5 to 31 fermions held together by a power-law potential

N identical fermions move in the three-dimensional continuum at zero total momentum, with H = Σpᵢ²/2m + Σv(rᵢⱼ) over all pairs and v(r) = √r. Units are ħ = m = 1. They have four spin states. Bound the bottom E of the spectrum when these hold 2 + 1 + 1 + 1, 4 + 3 + 2 + 2, 12 + 9 + 3 + 2 or 10 + 10 + 6 + 5 particles.

Bounds are rounded outwards (lower ones down, upper ones up), with each boson energy in the summary rounded up. Gaps come from the printed numbers.

Pairs. At zero total momentum H is the sum over pairs of ap² + v with a = 2/N (Hall–Post), so an even pair is above that operator's lowest even level, and an odd pair above its lowest odd one. Even pairs outnumber odd ones by at most Σ(column − row) over the Young diagram whose columns are the spin populations.
Stars. H is also half the sum, over each choice of a central particle, of the others moving independently around it in ap² + v with a = 1/(N − 1) (Lévy-Leblond). They must fill its levels by Pauli's rule. Let Fₙ be the sum of the lowest n states; labels such as 1p count the levels within a partial wave. A spin state with n particles then contributes [(N − n)Fₙ + nFₙ₋₁]/2.
Upper bounds come from determinants of oscillator orbitals, the lowest being exp(−r²/2s), filled in the order x, y, z, xx, xy, xz, yy, …. With Q quanta, their internal kinetic energy is (Q + (3/2)(N − 1))/2s, and their potential energy is a sum of Talmi integrals Iₖ, the means of v in the densities r²ᵏ exp(−r²/2s). As v is concave in r², any tangent α + λr² lies above it, and that solvable problem bounds E from the same side (envelope theory).

N = 2 + 1 + 1 + 1. At a = 2/5 the even and odd levels are at least 1.526 and 1.915. The diagram gives 5, so on average at least 2.5 of the 10 pairs are odd, and E ≥ 7.5 × 1.526 + 2.5 × 1.915 ≥ 16.23. At a = 1/4 the lowest states are at or above 1.389 (1s) and 1.743 (1p ×3), so E ≥ 1.5 F₂ + 7 F₁ = 1.5 × 3.132 + 7 × 1.389 ≥ 14.42. The determinant has Q = 1 and ⟨H⟩ = 3.5/s + (15/2)I₀ + (5/2)I₁. At s = 1.07, I₀, I₁, … ≈ 1.2543, 1.4634, so ⟨H⟩ ≈ 3.27 + 13.07 and E ≤ 16.34. The tangent at r = 1.89 has α ≈ 1.031 and λ ≈ 0.09622, so E ≤ 10α + 7√(10λ) ≤ 17.18.

N = 4 + 3 + 2 + 2. At a = 2/11 the even and odd levels are at least 1.303 and 1.635. The diagram gives 2, so on average at least 26.5 of the 55 pairs are odd, and E ≥ 28.5 × 1.303 + 26.5 × 1.635 ≥ 80.46. At a = 1/10 the lowest states are at or above 1.156 (1s) and 1.451 (1p ×3), so E ≥ 3.5 F₄ + 6 F₃ + 10.5 F₂ + 2 F₁ = 3.5 × 5.509 + 6 × 4.058 + 10.5 × 2.607 + 2 × 1.156 ≥ 73.31. The determinant has Q = 7 and ⟨H⟩ = 11/s + (97/4)I₀ + 23I₁ + (31/4)I₂. At s = 0.651, I₀, I₁, … ≈ 1.108, 1.292, 1.422, so ⟨H⟩ ≈ 16.90 + 67.61 and E ≤ 84.51. The tangent at r = 1.65 has α ≈ 0.96339 and λ ≈ 0.11795, so E ≤ 55α + 22√(22λ) ≤ 88.43.

N = 12 + 9 + 3 + 2. At a = 1/13 the even and odd levels are at least 1.097 and 1.377. The diagram gives −85, so at least 205 of the 325 pairs are odd, and E ≥ 120 × 1.097 + 205 × 1.377 ≥ 413.9. At a = 1/25 the lowest states are at or above 0.963 (1s), 1.208 (1p ×3), 1.339 (2s), 1.396 (1d ×5) and 1.499 (2p ×3), so E ≥ 7 F₁₂ + 6 F₁₁ + 8.5 F₉ + 4.5 F₈ + 11.5 F₃ + 13.5 F₂ + F₁ = 7 × 15.904 + 6 × 14.405 + 8.5 × 11.510 + 4.5 × 10.114 + 11.5 × 3.379 + 13.5 × 2.171 + 1 × 0.963 ≥ 410.2. The determinant has Q = 37 and ⟨H⟩ = 37.25/s + (595/8)I₀ + (10191/64)I₁ − (381/16)I₂ + (3601/32)I₃ − (295/16)I₄ + (1351/64)I₅. At s = 0.392, I₀, I₁, … ≈ 0.97584, 1.1385, 1.2523, 1.3418, 1.4163, 1.4807, so ⟨H⟩ ≈ 95.03 + 380.18 and E ≤ 475.3. The tangent at r = 1.5 has α ≈ 0.9186 and λ ≈ 0.1361, so E ≤ 325α + 74.5√(52λ) ≤ 496.8.

N = 10 + 10 + 6 + 5. At a = 2/31 the even and odd levels are at least 1.059 and 1.329. The diagram gives −78, so on average at least 271.5 of the 465 pairs are odd, and E ≥ 193.5 × 1.059 + 271.5 × 1.329 ≥ 565.7. At a = 1/30 the lowest states are at or above 0.928 (1s), 1.165 (1p ×3), 1.291 (2s) and 1.346 (1d ×5), so E ≥ 21 F₁₀ + 10 F₉ + 12.5 F₆ + 16 F₅ + 2.5 F₄ = 21 × 12.444 + 10 × 11.098 + 12.5 × 7.060 + 16 × 5.714 + 2.5 × 4.423 ≥ 563.0. The determinant has Q = 42 and ⟨H⟩ = 43.5/s + 117I₀ + (1621/8)I₁ + (163/8)I₂ + (739/8)I₃ + (261/8)I₄. At s = 0.335, I₀, I₁, … ≈ 0.93825, 1.0946, 1.2041, 1.2901, 1.3618, so ⟨H⟩ ≈ 129.9 + 519.7 and E ≤ 649.6. The tangent at r = 1.36 has α ≈ 0.8746 and λ ≈ 0.1576, so E ≤ 465α + 87√(62λ) ≤ 678.7.

Summary. The first bound puts every pair in the even level. The gap is between the best lower bound and the upper one, relative to the trial state's kinetic energy.
N | no Pauli rule | parity | stars | upper bound | gap
2 + 1 + 1 + 1 | 15.26 | 16.23 | 14.42 | 16.34 | 3.4% (parity)
4 + 3 + 2 + 2 | 71.66 | 80.46 | 73.31 | 84.51 | 24% (parity)
12 + 9 + 3 + 2 | 356.5 | 413.9 | 410.2 | 475.3 | 65% (parity)
10 + 10 + 6 + 5 | 492.4 | 565.7 | 563.0 | 649.6 | 65% (parity)
Subtracting the energy of a Gaussian state of as many bosons proves that antisymmetry costs at least 16.23 − 15.34 = 0.89 for N = 5, 80.46 − 72.03 = 8.43 for N = 11, 413.9 − 358.4 = 55.5 for N = 26 and 565.7 − 495.0 = 70.7 for N = 31.